Ising model on the cubic lattice of linked octahedra, with J₁, J₂, J₃, J₄ and J₅

The infinite cubic lattice of linked octahedra consists of the integer points (x, y, z) with exactly two coordinates divisible by 3, with metric R² = x² + y² + z². Each site has a spin σ = ±1, and H = Σ J σᵢσⱼ, counting each pair once, with couplings labelled by symmetry class.

class | R² | example | pairs per site
1 | 1 | (1,0,0) to (2,0,0) | 1/2
2 | 2 | (1,0,0) to (0,1,0) | 2
3 | 4 | (−1,0,0) to (1,0,0) | 1/2
4 | 5 | (2,0,0) to (0,1,0) | 4
5 | 8 | (2,0,0) to (0,2,0) | 2

Bound the ground-state energy per site, E₀, for (J₁, J₂, J₃, J₄, J₅) = (4, −2, 1, −1, 1), (8, 2, 1, −1, 1), (20, 3, 12, −4, −9) and (12, 13, 8, 10, −7).

With spatial averages C = ⟨σᵢσⱼ⟩, the energy per site is E = (1/2)J₁C₁ + 2J₂C₂ + (1/2)J₃C₃ + 4J₄C₄ + 2J₅C₅. An inequality that holds in every state of a small cluster can be averaged over all the cluster's symmetry images. That makes it a linear constraint on these moments in any configuration, periodic or not. Below, a, b, c, … are the values on a cluster's sites, in order, and brackets give the classes of their pairs. Each step adds a constraint that the last optimum violates, and minimizes E again. The steps were picked from a wider search, with the final certificate known.

For (4, −2, 1, −1, 1), E = 2C₁ − 4C₂ + (1/2)C₃ − 4C₄ + 2C₅. Term by term, E ≥ −25/2 at the moments (C₁, C₂, C₃, C₄, C₅) = (−1, 1, −1, 1, −1).
On the triangle a (1,0,0), b (2,0,0), c (0,1,0) [ab in class 1; ac in 2; bc in 4], ⟨(a+b−c)²⟩ = 3 + 2C₁ − 2C₂ − 2C₄ ≥ 1, as the sum is odd, so L₁ = 1 + C₁ − C₂ − C₄ ≥ 0. It was −2 at the last optimum; now linear programming gives E ≥ −17/2 at (1, 1, −1, 1, −1).
On the triangle a (1,0,0), b (2,0,0), c (0,2,0) [ab in 1; ac in 4; bc in 5], (b+c−a)² ≥ 1 gives L₂ = 1 − C₁ − C₄ + C₅ ≥ 0. It was −2; now E ≥ −13/2 at (0, 1, −1, 0, −1).
On (−1,0,0), (1,0,0), (0,1,0) [ac, bc in 2; ab in 3], (a+b−c)² ≥ 1 gives L₃ = 1 − 2C₂ + C₃ ≥ 0. It was −2; now E ≥ −11/2 at (−1/2, 0, −1, 1/2, −1).
On (2,0,0), (0,2,0), (0,0,2) [all pairs in class 5], (a+b+c)² ≥ 1 gives L₄ = 1 + 3C₅ ≥ 0. It was −2; now E ≥ −29/6 at (−1/6, 0, −1, 5/6, −1/3).
The certificate is E + 29/6 = 3L₁ + L₂ + (1/2)L₃ + (1/3)L₄, in which no term is negative. From above, a search of periodic cells suggests σ = −1 only where z ≡ 0, 1, 5 mod 6 (12-site cell). Per cell 2 of 6, 0 of 24, 0 of 6, 16 of 48 and 16 of 24 pairs are antiparallel, and the moments are (1/3, 1, 1, 1/3, −1/3), so E₀ = −29/6.
Relative to the ordering energy (a uniformly random configuration’s energy minus this one’s), 29/6, the gap went 159%, 76%, 34%, 14%, 0, and dropping one constraint reopens it to 110% (L₁), 28% (L₂), 21% (L₃) or 14% (L₄). The simpler choice of σ = +1 everywhere has moments (1, 1, 1, 1, 1), so the certificate's nonzero term is L₄ = 4, and it lies (1/3)·4 = 4/3 above the lower bound.

For (8, 2, 1, −1, 1), E = 4C₁ + 4C₂ + (1/2)C₃ − 4C₄ + 2C₅. With L₁ to L₄, E ≥ −79/6 at (−1, −1, −1, 1, −1/3).
On (2,0,0), (0,1,0), (0,0,1) [bc in 2; ab, ac in 4], (b+c−a)² ≥ 1 gives L₅ = 1 + C₂ − 2C₄ ≥ 0. It was −2; now E ≥ −55/6 at (−1, −1, −1, 0, −1/3).
On the sites of L₂, (a+b+c)² ≥ 1 gives L₆ = 1 + C₁ + C₄ + C₅ ≥ 0. It was −1/3; now E ≥ −17/2 at (−1, −1, −1, 0, 0).
On (1,0,0), (0,1,0), (0,0,1) [all pairs in class 2], (a+b+c)² ≥ 1 gives L₇ = 1 + 3C₂ ≥ 0. It was −2; now E ≥ −47/6 at (−1, −1/3, −1, 1/3, −1/3).
On (−1,0,0), (1,0,0), (0,2,0) [ab in 3; ac, bc in 4], (a+b−c)² ≥ 1 gives L₈ = 1 + C₃ − 2C₄ ≥ 0. It was −2/3; now E ≥ −15/2 at (−1, −1/3, −1/3, 1/3, −1/3).
On a (0,−1,0), b (−1,0,0), c (1,0,0), d (0,1,0), e (0,0,1) [ab, ac, ae, bd, be, cd, ce, de in 2; ad, bc in 3], ⟨(a+b+c+d+e)²⟩ = 5 + 16C₂ + 4C₃ ≥ 1, so L₉ = 1 + 4C₂ + C₃ ≥ 0. It was −2/3; now E ≥ −43/6 at (−1, −1/3, 1/3, 1/3, −1/3).
The certificate is E + 43/6 = (2/3)L₄ + 2L₅ + (1/2)L₉ + 4(1 + C₁). Take σ = −1 only at (0,−1,0), (2,0,0), (0,1,0), (0,0,1), (1,0,3), (0,0,4), with periods (3,3,0), (3,0,3), (0,3,3) (12-site cell). Per cell 6 of 6, 16 of 24, 2 of 6, 16 of 48 and 16 of 24 pairs are antiparallel, which matches the optimum, so E₀ = −43/6.
Relative to the ordering energy, 43/6, the gap went 84%, 28%, 19%, 9.3%, 4.7%, 0, and dropping one constraint reopens it to 4.7% (L₉). Dropping just L₄ or L₅ costs nothing. For general couplings the multipliers are 2J₅/3 on L₄, −2J₄ on L₅, (2J₂ − 2J₃ + 2J₄)/3 on L₇, J₃/2 on L₉ and J₁/2 on (1 + C₁). Varying J₄ alone, the proof holds for −1 ≤ J₄ ≤ 0.

For (20, 3, 12, −4, −9), E = 10C₁ + 6C₂ + 6C₃ − 16C₄ − 18C₅. With L₁ to L₉, E ≥ −174/5 at (−4/5, −1/5, −1/5, 2/5, 1).
On the sites of L₂, (a+b−c)² ≥ 1 gives L₁₀ = 1 + C₁ − C₄ − C₅ ≥ 0. It was −6/5; now E ≥ −24 at (0, 0, −1, 0, 1).
The certificate is E + 24 = 3L₈ + (3/2)L₉ + 10L₁₀ + (3/2)(1 + C₃) + 8(1 − C₅). Take σ = −1 only where x + y − z ≡ 0, 1 mod 4 (24-site cell). Per cell 6 of 12, 24 of 48, 12 of 12, 48 of 96 and 0 of 48 pairs are antiparallel, which matches the optimum, so E₀ = −24.
Relative to the ordering energy, 24, the gap went 45%, 0, and dropping one constraint reopens it to 13% (L₈), 8.3% (L₉) or 45% (L₁₀). As C₄ = −(1/2)L₈ + (1/2)(1 + C₃), any configuration within ε of E₀ has −(1/6)ε ≤ C₄ ≤ (1/3)ε.

For (12, 13, 8, 10, −7), E = 6C₁ + 26C₂ + 4C₃ + 40C₄ − 14C₅. With L₁ to L₁₀, E ≥ −202/3 at (−1, −1/3, 1/3, −1, 1).
On the sites of L₅, (a+b+c)² ≥ 1 gives L₁₁ = 1 + C₂ + 2C₄ ≥ 0. It was −4/3; now E ≥ −41 at (−1/2, 0, −1, −1/2, 1).
On the sites of L₈, (a+b+c)² ≥ 1 gives L₁₂ = 1 + C₃ + 2C₄ ≥ 0. It was −1; now E ≥ −192/5 at (−2/5, −1/5, −1/5, −2/5, 1).
On a (0,−1,0), b (−1,0,0), c (1,0,0), d (0,1,0), e (0,0,2) [ab, ac, bd, cd in 2; ad, bc in 3; ae, be, ce, de in 4], ⟨(a+b+c+d+e)²⟩ = 5 + 8C₂ + 4C₃ + 8C₄ ≥ 1, so L₁₃ = 1 + 2C₂ + C₃ + 2C₄ ≥ 0. It was −2/5; now E ≥ −37 at (−1/2, 0, 0, −1/2, 1).
On a (0,0,−1), b (0,−1,0), c (1,0,0), d (2,0,0), e (0,1,0), f (0,0,1) [cd in 1; ab, ac, ae, bc, bf, ce, cf, ef in 2; af, be in 3; ad, bd, de, df in 4], ⟨(a+b+c+2d+e+f)²⟩ = 9 + 4C₁ + 16C₂ + 4C₃ + 16C₄ ≥ 1, so L₁₄ = 2 + C₁ + 4C₂ + C₃ + 4C₄ ≥ 0. It was −1/2; now E ≥ −178/5 at (−3/5, 1/5, 1/5, −3/5, 1).
On (−2,0,0), (1,0,0), (0,2,0) [bc in 4; ac in 5; ab in a further class 6′, with R² = 9], (b+c−a)² ≥ 1 gives 1 + C₄ − C₅ − C₆′ ≥ 0. On a (0,0,−1), b (0,−1,0), c (−1,0,0), d (1,0,0), e (2,0,0), f (0,1,0), g (0,0,1) [de in 1; ab, ac, ad, af, bc, bd, bg, cf, cg, df, dg, fg in 2; ag, bf, cd in 3; ae, be, ef, eg in 4; ce in 6′], ⟨(a+b+c+d+3e+f+g)²⟩ = 15 + 6C₁ + 24C₂ + 6C₃ + 24C₄ + 6C₆′ ≥ 1, so 7 + 3C₁ + 12C₂ + 3C₃ + 12C₄ + 3C₆′ ≥ 0. Adding these two with weights 3 and 1 cancels C₆′ and leaves L₁₅ = 10 + 3C₁ + 12C₂ + 3C₃ + 15C₄ − 3C₅ ≥ 0. It was −4/5; now E ≥ −104/3 at (−2/3, 1/3, 1/3, −2/3, 1).
The certificate is E + 104/3 = (5/2)L₁₀ + 12L₁₁ + (1/2)L₁₂ + (7/6)L₁₅ + 8(1 − C₅). Take σ = −1 only where 2x + 2y + 3z ≡ 0, 1, 2, 3, 5, 10 mod 12 (24-site cell). Per cell 10 of 12, 16 of 48, 4 of 12, 80 of 96 and 0 of 48 pairs are antiparallel, which matches the optimum, so E₀ = −104/3.
Relative to the ordering energy, 104/3, the gap went 94%, 18%, 11%, 6.7%, 2.7%, 0, and dropping one constraint reopens it to 1.9% (L₁₀), 14% (L₁₁), 0.64% (L₁₂) or 2.7% (L₁₅). For general couplings the multipliers are (5J₁ − 8J₂ − 2J₃ + 8J₄)/8 on L₁₀, (J₁ − 4J₂ − 2J₃ + 8J₄)/2 on L₁₁, (J₁ − 8J₂ + 2J₃ + 8J₄)/8 on L₁₂, (8J₂ + 2J₃ − J₁ − 8J₄)/24 on L₁₅ and (−J₁ − 4J₅)/2 on (1 − C₅). Varying J₂ alone, the proof holds for 19/2 ≤ J₂ ≤ 27/2. Below 19/2 the structure is beaten by σ = −1 only where x + y + z ≡ 0 mod 2 (12-site cell), with moments (−1, 1, 1, −1, 1). Above 27/2 it is beaten by σ = −1 only where y + z ≡ 0 mod 2 (12-site cell), with moments (−1/3, −1/3, 1, −1/3, 1).

The searches whose results were kept took 0.09 s, with candidate clusters and inequalities already listed.